A ground-state bootstrap for a spin-½ chain with XXZ, ZXX and Z terms

Each site n ∈ ℤ has a spin ½, with Pauli matrices Xₙ, Yₙ, Zₙ, and

H = Σₙ [XₙXₙ₊₁Zₙ₊₂ + ZₙXₙ₊₁Xₙ₊₂ + Zₙ].

Without a trial state, bound ⟨Zₙ⟩ and the energy per site, e, in every translation-invariant ground state.

Bounds are rounded outwards (lower ones down, upper ones up). Widths and percentages come from the printed bounds.

A ground state is stationary and no local operator A can lower its energy, so ⟨[H, A]⟩ = 0 and ⟨A†[H, A]⟩ ≥ 0. Here

[H, Xₙ] = 2i(Yₙ + Xₙ₋₂Xₙ₋₁Yₙ + YₙXₙ₊₁Xₙ₊₂),
[H, Yₙ] = 2i(−Xₙ − Xₙ₋₂Xₙ₋₁Xₙ + Zₙ₋₂Xₙ₋₁Zₙ + Xₙ₋₁ZₙZₙ₊₁ + Zₙ₋₁ZₙXₙ₊₁ − XₙXₙ₊₁Xₙ₊₂ + ZₙXₙ₊₁Zₙ₊₂),
[H, Zₙ] = 2i(−Zₙ₋₂Xₙ₋₁Yₙ − Xₙ₋₁YₙZₙ₊₁ − Zₙ₋₁YₙXₙ₊₁ − YₙXₙ₊₁Zₙ₊₂).

A semidefinite program over locally translation-invariant density matrices on four spins gives only ⟨Zₙ⟩ ≥ −1. Each line adds one equation, or the real part of one inequality, rescaled and with its strings translated to the origin. It was picked for its gain and brevity, from up to 12 violated ones tried at that step. Its value at the previous optimum and the program's new bound follow. Any last steps that gained almost nothing are left out.
- A = X₁Y₂: ⟨X₁X₂ − Y₁Y₂ − Z₁Z₂ + X₁X₃ − Z₁Z₃ + X₁X₂X₃X₄ − X₁X₂Y₃Y₄ − X₁Z₂X₃Z₄⟩ = 0 (was −2.00), and now ⟨Zₙ⟩ ≥ −0.839.

Starting afresh from ⟨Zₙ⟩ ≤ 1:
- A = 2X₁X₂ − iY₁X₂ − 2Y₁Y₂: ⟨17Z₁ + 6X₁X₂ + 4Z₁Z₂ + 9X₁X₂Z₃ + 10Z₁X₂X₃ + 4X₁X₂Z₄ + 4Z₁X₃X₄ + 2X₁X₂Z₃Z₄ + 2Z₁X₂X₃Z₄ + 2Z₁Z₂X₃X₄⟩ ≤ −4 (was 21.00), and now ⟨Zₙ⟩ ≤ 0.687.
- A = Y₁X₂: ⟨X₁X₂ − Y₁Y₂ − Z₁Z₂ + X₁X₃ − Z₁Z₃ + X₁X₂X₃X₄ − Y₁Y₂X₃X₄ − Z₁X₂Z₃X₄⟩ = 0 (was −1.26), and now ⟨Zₙ⟩ ≤ 0.575.
- A = 2Y₂ − 2iX₁Z₂ + iZ₁X₂: ⟨29Z₁ + 25X₁X₂Z₃ − 4Y₁Y₂Z₃ + 19Z₁X₂X₃ − 4Z₁Y₂Y₃ + 8Z₁Z₂Z₃ + 8X₁X₃Z₄ + 4Z₁X₃X₄⟩ ≤ 0 (was 3.22), and now ⟨Zₙ⟩ ≤ 0.564.
- A = X₁Y₂: ⟨X₁X₂ − Y₁Y₂ − Z₁Z₂ + X₁X₃ − Z₁Z₃ + X₁X₂X₃X₄ − X₁X₂Y₃Y₄ − X₁Z₂X₃Z₄⟩ = 0 (was −0.15), and now ⟨Zₙ⟩ ≤ 0.561.

Starting afresh from e ≤ 1.733:
- A = X₁X₂ − 2iY₁X₂ − Y₁Y₂: ⟨8Z₁ + 6X₁X₂ + 4Z₁Z₂ + 6X₁X₂Z₃ + 10Z₁X₂X₃ + X₁X₂Z₄ + Z₁X₃X₄ + 2X₁X₂Z₃Z₄ + 2Z₁X₂X₃Z₄ + 2Z₁Z₂X₃X₄⟩ ≤ −4 (was 21.68), and now e ≤ 0.293.
- A = X₁ − 2iY₁ + 2iY₁Z₂: ⟨5Z₁ − 8Z₁Z₂ + 25X₁X₂Z₃ + 17Z₁X₂X₃ − 4X₁X₂Z₄ − 8X₁X₂Z₃Z₄ − 8Z₁X₂X₃Z₄⟩ ≤ −4 (was 16.11), and now e ≤ 0.089.
- A = 2Y₁ + iX₁Z₂ − 2iZ₁X₂: ⟨29Z₁ + 19X₁X₂Z₃ − 4Y₁Y₂Z₃ + 25Z₁X₂X₃ − 4Z₁Y₂Y₃ + 8Z₁Z₂Z₃ + 4X₁X₂Z₄ + 8Z₁X₂X₄⟩ ≤ 0 (was 6.47), and now e ≤ 0.037.

The state may be averaged over complex conjugation and over the Pauli strings that commute with H, which settles many equations. With the remaining ones that fit the window (for single strings A within it), and the inequalities of all A on k adjacent spins, the bounds are as follows. Widths are those of e, relative to the estimate |e| ≈ 1.59201 from the trial state below.

spins | k | equations | ⟨Zₙ⟩ | e | width / |e| | time
3 | 1 | 0 | −1 to 0.837 | −2.155 to 0.001 | 135% | 0.04 s
4 | 2 | 2 | −0.824 to 0.547 | −1.733 to −0.127 | 101% | 0.07 s
5 | 3 | 10 | −0.764 to 0.220 | −1.600 to −0.675 | 58% | 0.4 s
6 | 3 | 46 | −0.751 to 0.098 | −1.5985 to −0.772 | 52% | 5 s

A matrix-product state of bond dimension 32 has ⟨Zₙ⟩ = −0.7407 and proves e ≤ −1.59201. On six spins:

conditions | ⟨Zₙ⟩
equations only | −0.751 to 0.751
equations, k = 1 | −0.751 to 0.488
equations, k = 2 | −0.751 to 0.451
equations, k = 3 | −0.751 to 0.098
e ≤ −1.59201 only | −0.774 to −0.659
equations, k = 3, e ≤ −1.59201 | −0.742 to −0.708

The interval from commutators, of width 0.849, is 7.4 times wider than the one from the trial energy, of width 0.115. On six spins positivity alone gives e ≥ −1.5985, and commutators add nothing to these digits. Without a trial state, the best bounds are −0.751 ≤ ⟨Zₙ⟩ ≤ 0.098 and −1.5985 ≤ e ≤ −0.772. They come from the first table's row for six spins. The programs' certificates are not printed.